Dicke model of 5 + 20 qubits

Qubits with Pauli matrices X, Y, Z form groups of N = 5 and 20, and Σₛ sums over group s. They couple to an untruncated mode through q = a + a† and yₛ = ΣₛXᵢ/√Nₛ. In units of a's quantum,
H = a†a + 0.25Σ₁Zᵢ + 2Σ₂Zᵢ + 0.25qy₁ + 0.4qy₂.
Enclose the ground energy E over all spin sectors, and ⟨q²⟩.

Bounds and percentage ranges are rounded outwards (lower ends down, upper ends up), and product states' energies are rounded up. Gaps and percentage errors come from the printed numbers.

With |A|² = A†A, a†a = |a − a†|²/4 + q²/4 − 1/2, so the commuting coordinates x = (q, y₁, y₂) have the potential xᵀKx/4, with K = [1, 0.5, 0.8; 0.5, 0, 0; 0.8, 0, 0]. The qubits' splittings are Δ = 0.5, 4. If each group were an oscillator (Holstein–Primakoff), the squared frequencies would be the eigenvalues of diag(1, 0.5, 4)(K + diag(0, 0.5, 4)), so z³ − 17.25z² + 17.565z − 1.36 = 0 and z ≈ 0.0844, 0.997, 16.2. The unrounded roots estimate E as (Σ√z − 5.5)/2 − 41.25 ≈ −41.34504. A product state with ⟨X⟩ = 0, 0, and each mode in its best Gaussian state, gives E ≤ −41.25000. Ritz's method on 2976 permutation-symmetric states about it gives E ≤ −41.34077, a gain of C ≈ 0.0908.

From below, subtract |A|²/4 for one operator A on each mode and each qubit, as if the ground state were a Gaussian in x.
For a: A = (a − a†) + 0.908q + 0.381y₁ + 0.164y₂. Its commutator leaves (0.908 − 1)/2 = −0.046.
For a qubit of group 1: A = −icY + 0.738(X − y₁/√5) + (0.259q + 0.631y₁ − 0.01y₂)/√5. Its own X has the weight 0.738 + (0.631 − 0.738)/5 = 0.7166, so c = 0.5/0.7166 ≈ 0.69774 makes the commutator supply 0.25Z. In the sum over the group, Σ(X − y/√N)² = N − y² and its cross terms cancel, so the group costs 5(c² + 0.738²)/4 ≤ 1.28936.
For a qubit of group 2: A = −icY + 2.002(X − y₂/√20) + (0.328q − 0.028y₁ + 1.995y₂)/√20. Its own X has the weight 2.002 + (1.995 − 2.002)/20 = 2.00165, so c = 4/2.00165 ≈ 1.9983514, and the cost is 20(c² + 2.002²)/4 ≤ 40.00707.
Let W's rows be the linear forms in x that end each A. What is left of K is
K + diag(0, 0.738², 2.002²) − WᵀW = [0.000871, −0.000193, −0.000682; −0.000193, 0.000538, −0.000314; −0.000682, −0.000314, 0.000983].
That is positive semidefinite, with the nonzero pivots 8.7e-4, 5.0e-4, 1.2e-5, so E ≥ −0.046 − 1.28936 − 40.00707 = −41.34243.

With more digits, and with parts of W left out:
restriction | lower bound | gap/C | time
no x in the mode's A (adiabatic) | −41.751 | 4.5 | 20 ms
W diagonal | −42.161 | 9.0 | 20 ms
no q in the qubits' A | −41.501 | 1.8 | 20 ms
no y in the mode's A | −41.444 | 1.1 | 20 ms
no restriction | −41.34156 | 0.0087 | 20 ms
The oscillator estimate is too low by 3.8% to 4.8% of C.

Re-optimized squares give H + 0.01q² ≥ −41.32803 and H − 0.01q² ≥ −41.35569. Subtracting E ≤ −41.34077 and dividing shows 1.274 ≤ ⟨q²⟩ ≤ 1.492 in the ground state, where a's vacuum has 1.

With one thing changed, and C taken afresh in each row:
change | product state's ⟨X⟩ | its energy | oscillator estimate | E | gap/C
mode–qubit couplings × 0.25 | 0, 0 | −41.2500000 | −41.2546574 | [−41.2546552, −41.2546524] | 6.0e-4
× 0.5 | 0, 0 | −41.250000 | −41.269328 | [−41.269249, −41.269233] | 8.3e-4
× 0.75 | 0, 0 | −41.25000 | −41.29670 | [−41.29613, −41.29601] | 0.0026
× 1.5 | 0.82, 0.142 | −41.452 | unstable | [−41.658, −41.610] | 0.30
× 2 | 0.978, 0.422 | −43.301 | unstable | [−43.504, −43.422] | 0.68
each N × 4 | 0, 0 | −165.00000 | −165.09504 | [−165.09406, −165.09375] | 0.0033
each N × 20 | 0, 0 | −825.000000 | −825.095039 | [−825.094849, −825.094763] | 9.1e-4